A spin glass with unequal bonds on the square-octagon lattice, repeating every 36 sites

The infinite square-octagon lattice consists of the integer points (x, y) with exactly one coordinate divisible by 3, with metric R² = x² + y². Spins σ = ±1 have H = −Σ J σσ′, with bonds on the pairs at R² = 1 and those at 2. The couplings have periods (9,0) and (0,9). A cell's sites are a (1,0), b (2,0), c (4,0), d (5,0), e (7,0), f (8,0), g (0,1), h (3,1), i (6,1), j (0,2), k (3,2), l (6,2), m (1,3), n (2,3), o (4,3), p (5,3), q (7,3), r (8,3), s (0,4), t (3,4), u (6,4), v (0,5), w (3,5), x (6,5), y (1,6), z (2,6), A (4,6), B (5,6), C (7,6), D (8,6), F (0,7), G (3,7), K (6,7), L (0,8), M (3,8), N (6,8). Two letters name a bond, which may cross into the next cell. Unless listed, J = 1.

Sample 1: J = −1 on aL, fL, ko, lp, lq, ms, yz, zG, KN; J = −2 on ab, bh, op, ux, wA, CK; J = 2 on eN, fg, il, jm, kn, rs, yF, DF; J = −3 on di, ei; J = 3 on bM, cM, jr, sv, AG, CD, FL.
Sample 2: J = −1 on bh, ei, hk, ko, nt, ot, sv, ux, vy, vD, wA, yz; J = −2 on ab, di, tw, yF; J = 2 on ag, cM, ms, pu, FL; J = −3 on rs, DF; J = 3 on ch, ef, kn, AG, BK.
Sample 3: J = −1 on ef, lp, mn, nt, qu, vy, BK; J = −2 on op, vD, GM; J = 2 on ag, jm, ot, rs, ux, xB, CK, FL; J = −3 on aL, fg, ko, AB; J = 3 on di, ei, jr, ms, wz, yz, yF, DF.
Sample 4: J = −1 on bh, hk, jm, ko, nt, pu, vD, yF, AB, BK, KN; J = −2 on ef, mn, qu, xC, FL; J = 2 on bM, di, dN, fg, il; J = −3 on cM, ot, wz; J = 3 on qr, zG, AG, DF.

Bound each sample's ground-state energy per cell, E₀, over all configurations of the infinite lattice.

Per cell, E = −S + 2W, where S is the sum of the strengths |J|, and W is that sum over the broken (positive) terms. A loop with a negative product of J is frustrated: it must break a bond. If such loops are weighted so that those through each term add to at most its strength, their total weight is at most W. Those tried here repeat no letter, and loops must close in the infinite lattice.

Sample 1 has S = 86. Its shortest candidates have 4 terms (bhcM, jmsr, knto, xBKC), and the best weights give W ≥ 4. Breaking ch, ko, ms, xB in every cell would pay for these, but gives cdNKBAGM no break. Allowing up to 8, 10 terms (8, 26 candidates) gives 5, 6.
The certificate puts weight 1 on bhcM, jmsr, xBKC, efLFDCKN, bhkoplidcM, jmntwzyvsr. So E₀ ≥ −86 + 2·6 = −74.
Setting σ = −1 only on a, g, h, i, j, k, l, m, n, o, t, w, x, z, C, D, and reversing all spins with each step of (9,0), breaks ch, ko, rs, xB, KN, so W = 6 and E₀ = −74. The shortest loops proved 67% of W.

Sample 2 has S = 77. Its shortest candidates have 4 terms (bhcM, jmsr, knto, wzGA), and the best weights give W ≥ 4. Breaking bh, jm, ko, wz in every cell would pay for these, but gives abMGzyFL no break. Allowing up to 8, 10, 12, 14 terms (10, 28, 58, 112 candidates) gives 11/2, 11/2, 11/2, 6.
The certificate puts weight 1/2 on bhcM, jmsr, knto, wzGA, abMGzyFL, abhknmjg, cdilpokh, efgjrqli, mntwzyvs, agfeNKCDFL, cdiefLFDCxBAGM, efLFyvsrquxCKN. So E₀ ≥ −77 + 2·6 = −65.
Setting σ = −1 only on b, i, k, l, m, n, o, p, q, s, u, w, y, D breaks bM, jm, ko, qr, wz, CD, so W = 6 and E₀ = −65. The shortest loops proved 67% of W.

Sample 3 has S = 89. Its shortest candidate has 4 terms (xBKC), and the best weights give W ≥ 1. Breaking xC in every cell would pay for it, but gives abhknmjg no break. Allowing up to 8 terms (6 candidates) gives 4.
The certificate puts weight 1 on xBKC, cdilpokh, efLFDCKN, mntwzyvs. So E₀ ≥ −89 + 2·4 = −81.
Setting σ = −1 only on f, k, n, p, u, v, x, B, M, N, and reversing all spins with each step of (0,9), breaks hk, sv, xC, KN, so W = 4 and E₀ = −81. The shortest loops proved 25% of W.

Sample 4 has S = 78. Its shortest candidates have 4 terms (jmsr, knto, wzGA), and the best weights give W ≥ 3. Breaking jm, kn, wA in every cell would pay for these, but gives efLFDCKN no break. Allowing up to 8 terms (8 candidates) gives 4.
The certificate puts weight 1 on jmsr, knto, wzGA, efLFDCKN. So E₀ ≥ −78 + 2·4 = −70.
Setting σ = −1 only on a, b, f, g, j, k, n, t, u, w, x, B, D, F, N, and reversing all spins with each step of (0,9), breaks jr, nt, wA, CD, so W = 4 and E₀ = −70. The shortest loops proved 75% of W.

All this took 3 s.